Stretching zero-point energy of dichloro(methyl)silane

Consider the 7 bonds of dichloro(methyl)silane (SMILES C[SiH](Cl)Cl), leaving out all other motion: 1 and 2 are Si–Cl (2.077 Å, a = 1.51 Å⁻¹); 3 is C–Si (1.864 Å, a = 1.52 Å⁻¹); 4 is Si–H (1.482 Å, a = 1.48 Å⁻¹); 5 and 6 are C–H (1.102 Å, a = 1.92 Å⁻¹); 7 is C–H (1.101 Å, a = 1.92 Å⁻¹). With Δrᵢ a bond's extension and aᵢ its Morse parameter, let xᵢ = aᵢΔrᵢ ∈ ℝ, pᵢ = −i∂/∂xᵢ and yᵢ = 1 − exp(−xᵢ). Wilson's kinetic matrix and B3LYP/def2-SVP force constants, rounded and without couplings under 0.4%, give symmetric matrices g and f. In cm⁻¹, H = p·gp + y·fy, with

p·gp = 2.47(p₁² + p₂²) + 4.64p₃² + 38p₄² + 66.8(p₅² + p₆² + p₇²) − 0.9p₁p₂ − 0.93(p₁p₃ + p₂p₃) − 0.82(p₁p₄ + p₂p₄) − 1.1p₃p₄ − 2.8(p₃p₅ + p₃p₆) − 2.9p₃p₇ − 3.3(p₅p₆ + p₅p₇ + p₆p₇),
y·fy = 31500(y₁² + y₂²) + 33000y₃² + 34000y₄² + 36300(y₅² + y₆²) + 36500y₇² + 3200y₁y₂ + 1700(y₁y₃ + y₂y₃) + 810(y₁y₄ + y₂y₄) + 580y₃y₄ + 350(y₃y₅ + y₃y₆) + 320y₃y₇.

Bound its lowest eigenvalue E. All claims are about this model, not about experiment.

Bounds, including any figure marked "at least", are rounded outwards (lower ones down, upper ones up); within lower bounds, ε and d·η/2 are rounded up, and the bonds' energies down. The percentages below come from the printed numbers.

Uncoupled, each bond would be a Morse oscillator with energy √(gᵢᵢfᵢᵢ) − gᵢᵢ/4, in all 2·278.318 + 390.146 + 1127.162 + 2·1540.490 + 1544.774 = 6699.698. Since |2gᵢⱼpᵢpⱼ| ≤ ε(gᵢᵢpᵢ² + gⱼⱼpⱼ²) for ε = |gᵢⱼ|/√(gᵢᵢgⱼⱼ), and likewise for f, paying for the cross terms leaves the shares (0.636, 0.636, 0.439, 0.872, 0.87, 0.87, 0.867) of the gᵢᵢ and (0.909, 0.909, 0.92, 0.965, 0.994, 0.994, 0.995) of the fᵢᵢ. So E ≥ 2·211.69 + 248.17 + 1034.4 + 2·1433.55 + 1435.81 = 6008.86, and with one quantum in bond 1 the next level is at least 6429.89.

Completing a square with any vector field F(x) gives p·gp ≥ div F − F·g⁻¹F. Take F = N(y − η) for a matrix N with diagonal d, so that div F = Σdᵢ(1 − yᵢ), and put η = f⁻¹d/2. What remains is a quadratic form, and

E ≥ tr N − d·η/2 whenever f − Nᵀg⁻¹N ⪰ 0.

For N = diag(220.2, 220.2, 247.9, 1098.3, 1478.1, 1478.1, 1480.7) that matrix has the pivots 10500, 9800, 17600, 1530, 2930, 2210, 1.46, and E ≥ 6223.5 − 54.96. The choice N = √(gf) makes the matrix vanish. Its trace is half the sum of the harmonic frequencies 498.1, 591.0, 781.1, 2273.0, 3040.3, 3152.6, 3158.5, which before their rounding is at least 6747.304. It has d = (275.18, 275.18, 386.12, 1136.43, 1556.71, 1556.71, 1560.98) and η = (0.00382, 0.00382, 0.00518, 0.0166, 0.0214, 0.0214, 0.0214), whose unrounded values give d·η/2 ≤ 61.483.

From above, take the product of exp(−bᵢ(1 − mᵢ)xᵢ + bᵢyᵢ), with b = (112.9, 112.9, 84.33, 29.91, 23.31, 23.31, 23.38) and means ⟨y⟩ = m = (0.00388, 0.00388, 0.00525, 0.0166, 0.0214, 0.0214, 0.0214). Its energy is 3319.22 (kinetic) + 3319.32 (variances) + 61.58 (m·fm). Ritz's method multiplies it by polynomials in y. Each distance below is to the best opposite bound, 6685.821 or 6685.856, relative to the anharmonic correction 61.483.

method | bound | distance | time
N diagonal | ≥ 6168.54 | 841% | 40 ms
N on bonds that meet (31 entries) | ≥ 6684.89 | 1.6% | 50 ms
N full (49 entries) | ≥ 6685.821 | 0.057% | 40 ms
degree 0 (1 function) | ≤ 6700.2 | 23% | 60 ms
degree 2 (36 functions) | ≤ 6686.23 | 0.67% | 60 ms
degree 4 (330 functions) | ≤ 6685.865 | 0.072% | 80 ms
degree 6 (1716 functions) | ≤ 6685.856 | 0.057% | 200 ms
degree 8 (6435 functions) | ≤ 6685.856 | 0.057% | 500 ms

Temple's inequality cannot start, since 6429.89 is 256 below the trial energy. So 6685.821 ≤ E ≤ 6685.856 for dichloro(methyl)silane, and the uncoupled value is too high by at least 13.

Forcing some entries of N to zero, and maximizing its trace again, shows what the 5 kinds of pair with the largest |NᵢⱼNⱼᵢ| are worth; the loss is the fall in the lower bound. Couplings are relative to the geometric mean of the diagonal, and the correlation of the y's is the Ritz state's.

pairs | bonds | in g | in f | correlation | loss
(3,7) | C–Si, C–H | −0.082 | 0.005 | −0.036 | 58
(3,5) (3,6) | C–Si, C–H | −0.080 | 0.005 | −0.035 | 80
(1,2) | Si–Cl, Si–Cl | −0.182 | 0.051 | −0.120 | 39
(1,3) (2,3) | Si–Cl, C–Si | −0.137 | 0.026 | −0.083 | 58
(5,7) (6,7) | C–H, C–H | −0.025 | 0 | −0.012 | 54

For other masses, recalculate the full N, and the Ritz value at degree 8 with b and m adapted to the new g. A deuteron on bond 4 makes g₄₄ = 19.69 and 6371.135 ≤ E ≤ 6371.172. A deuteron on bond 5 makes g₅₅ = 35.99 and 6278.184 ≤ E ≤ 6278.223. A deuteron on bond 7 makes g₇₇ = 35.99 and 6276.991 ≤ E ≤ 6277.029. In this model deuterium therefore prefers bond 7 (C–H), by at least 1.1 cm⁻¹.

Gaps and ratios use the printed bounds unless stated. Intermediate decimals and uncertified values are each rounded from full precision. The final lower bound is that of the full N, kept to eight decimals.